Frustrated array of π junctions on the triangular bilayer: moment bootstrap

On the infinite triangular bilayer (one layer directly above the other), each site has a phase θ and an integer charge n = −i∂/∂θ. A site has 6 in-plane bonds and 1 interlayer bond. With θ_ij = θ_i − θ_j,
H = ½ Σ n_i² + ¼ Σ_in-plane cos θ_ij + ¼ Σ_interlayer cos θ_ij.
Bound the ground-state energy per site, e.

Bounds and proved ranges are rounded outwards (lower ends down, upper ends up). Gaps come from the rounded bounds.

A first lower bound is an uncertainty relation. Let C + iS = −¼ Σ_in-plane exp i(θ − θ_j) − ¼ exp i(θ − θ_interlayer) around a site, so that C² + S² ≤ 49/16. For A = n − i(1/2)S, A†A ≥ 0 reads n² ≥ ½C − ¼S². A site's energy is at least ½n² − ½C ≥ (1/8)C² − ¼C − 49/128, so e ≥ −65/128.

Trial states give the upper bounds −0.0747 from a mean-field product with |⟨exp iθ⟩| = 0.68; −0.0806 from a product of clusters of 4 sites.

The bootstrap works with the moments of a large periodic lattice's ground state, which stays a ground state when averaged over the space group, complex conjugation, the global phase and (θ, n) → (−θ, −n). Let 1 be a neighbour of site 0 across an in-plane bond and 2 be a neighbour across an interlayer bond, with a prime for another such neighbour, and average over the choices. Products are Weyl-ordered. Then
e = ½⟨n²⟩ + ¾⟨cos(θ₀ − θ₁)⟩ + (1/8)⟨cos(θ₀ − θ₂)⟩.
Minimizing this under constraints that the ground state obeys gives a lower bound. For any operators O, the matrix ⟨O†O′⟩ is positive (positivity), and ⟨[H, O]⟩ = 0 (stationarity). As no O can lower the energy, the matrix G(O, O′) = ½⟨O†[H, O′] + O′†[H, O]⟩ is positive too (stability). For example,
⟨[H, n₀ exp i(θ₀ − θ₁)]⟩ = 1/8 + (5/8)⟨cos(θ₁ − θ₁′)⟩ + (1/8)⟨cos(θ₁ − θ₂)⟩ − ⟨n₀n₁ cos(θ₀ − θ₁)⟩ + ⟨n₀² cos(θ₀ − θ₁)⟩ − (1/8)⟨cos(2θ₀ − 2θ₁)⟩ − (5/8)⟨cos(2θ₀ − θ₁ − θ₁′)⟩ − (1/8)⟨cos(2θ₀ − θ₁ − θ₂)⟩ = 0
⟨[H, n₀ exp i(θ₀ − θ₂)]⟩ = 1/8 + ¾⟨cos(θ₁ − θ₂)⟩ − ⟨n₀n₂ cos(θ₀ − θ₂)⟩ + ⟨n₀² cos(θ₀ − θ₂)⟩ − (1/8)⟨cos(2θ₀ − 2θ₂)⟩ − ¾⟨cos(2θ₀ − θ₁ − θ₂)⟩ = 0
G(n, n) = −¾⟨cos(θ₀ − θ₁)⟩ − (1/8)⟨cos(θ₀ − θ₂)⟩
G(exp(iθ), exp(iθ)) = 1/2
G(n exp(iθ), n exp(iθ)) = 1/8 + (3/2)⟨n²⟩ − ¾⟨cos(θ₀ − θ₁)⟩ − (1/8)⟨cos(θ₀ − θ₂)⟩
G(exp(iθ), n exp(iθ)) = 1/4 + ⟨n²⟩

The first rung is positivity for the operators 1, n₀, and n_j and exp ±iθ_0j for the 7 neighbours j of site 0. Later rungs add stationarity and stability, which grow with the moments in use, and these groups of operators (not counting any that the first rung has):
phases (26 operators): exp iθ within two steps
two-step (78 operators): exp iθ_ik for two-step paths ijk that contain site 0
doubles (14 operators): exp 2iθ_ij on bonds at site 0
kicks (44 operators): exp iθ_i times 1, n_i, n_j or exp iθ_ij on the same bonds
currents (28 operators): n_i exp ±iθ_ij there
Each dual certificate is checked in interval arithmetic. Its residual is controlled by a priori bounds from ⟨n²⟩ ≤ 1.8, which holds because e is at most the energy of n = 0.

Each row keeps the earlier constraints. Where there was a choice, the first column shows the gap that each candidate would leave, and the best was taken. Gaps to −0.0806 are relative to the best trial state's gain over the state n = 0, which is 0.0806.
gap if added | added | moments | largest matrix | e ≥ | gap | seconds (other candidates excluded)
– | first rung | 17 | 23 | −0.2341 | 190% | 0.02
phases 190%, two-step 124%, doubles 178%, kicks 102%, currents 102%, stationarity 190%, stability 190% | kicks | 55 | 44 | −0.1627 | 102% | 0.04
phases 91%, two-step 98%, doubles 102%, currents 102%, stationarity 99%, stability 101% | phases | 81 | 62 | −0.1536 | 91% | 0.05
two-step 90%, doubles 91%, currents 91%, stationarity 88%, stability 89% | stationarity | 81 | 62 | −0.1517 | 88% | 0.06
two-step 87%, doubles 88%, currents 88%, stability 86% | stability | 421 | 62 | −0.1496 | 86% | 0.4
two-step 83%, doubles 84%, currents 78% | currents | 421 | 62 | −0.1436 | 78% | 0.5
two-step 67%, doubles 78% | two-step | 682 | 129 | −0.1350 | 67% | 2
– | doubles | 770 | 143 | −0.1345 | 67% | 3
The last rung has 69 stationarity equations. Its gap is 82% without currents, 78% without two-step, 71% without stability, 71% without stationarity and still 67% without any one of doubles, kicks or phases.

Some optimal moments of the first and last rungs follow. They are uncertified, and quantities at an optimum use their unrounded values. Extremizing a moment on the last rung, with the energy held below the best trial state's, proves a range for it. A dash marks a first-rung moment that isn't in e.
moment | first rung | last rung | proved range
⟨n²⟩ | 0.18 | 0.26 | 0.08 to 0.47
⟨cos(θ₀ − θ₁)⟩ | −0.34 | −0.27 | −0.32 to −0.12
⟨cos(θ₀ − θ₂)⟩ | −0.55 | −0.50 | −0.63 to 0.05
⟨n₀n₁⟩ | – | −0.03 | −0.12 to 0.11
⟨cos(2θ₀ − 2θ₁)⟩ | – | −0.03 | −0.14 to 0.18
At the last optimum, G(exp(iθ), n exp(iθ))² ≤ G(exp(iθ), exp(iθ)) G(n exp(iθ), n exp(iθ)) reads 0.505² ≤ 0.500 × 0.770. In all, −0.1345 ≤ e ≤ −0.0806. Fitted to the last rung's moments, the operator A ≈ n₀ + 0.22i Σ_in-plane sin θ_0j + 0.3i Σ_interlayer sin θ_0j + 0.019i Σ_in-plane sin 2θ_0j + 0.025i Σ_interlayer sin 2θ_0j has ⟨A†A⟩ = 0.0051 before rounding, against 0.26 for its first term alone, so its square is a nearly tight constraint.

With kicks, phases, stationarity, stability and currents added, at other Josephson couplings:
factor | e ≥ | trial state's e | ⟨n²⟩
1/4 | −0.0074 | −0.0022 | 0.009 to 0.053
1/2 | −0.036 | −0.008 | 0.02 to 0.23
2 | −0.450 | −0.367 | 0.29 to 0.70
4 | −1.18 | −1.07 | 0.59 to 0.97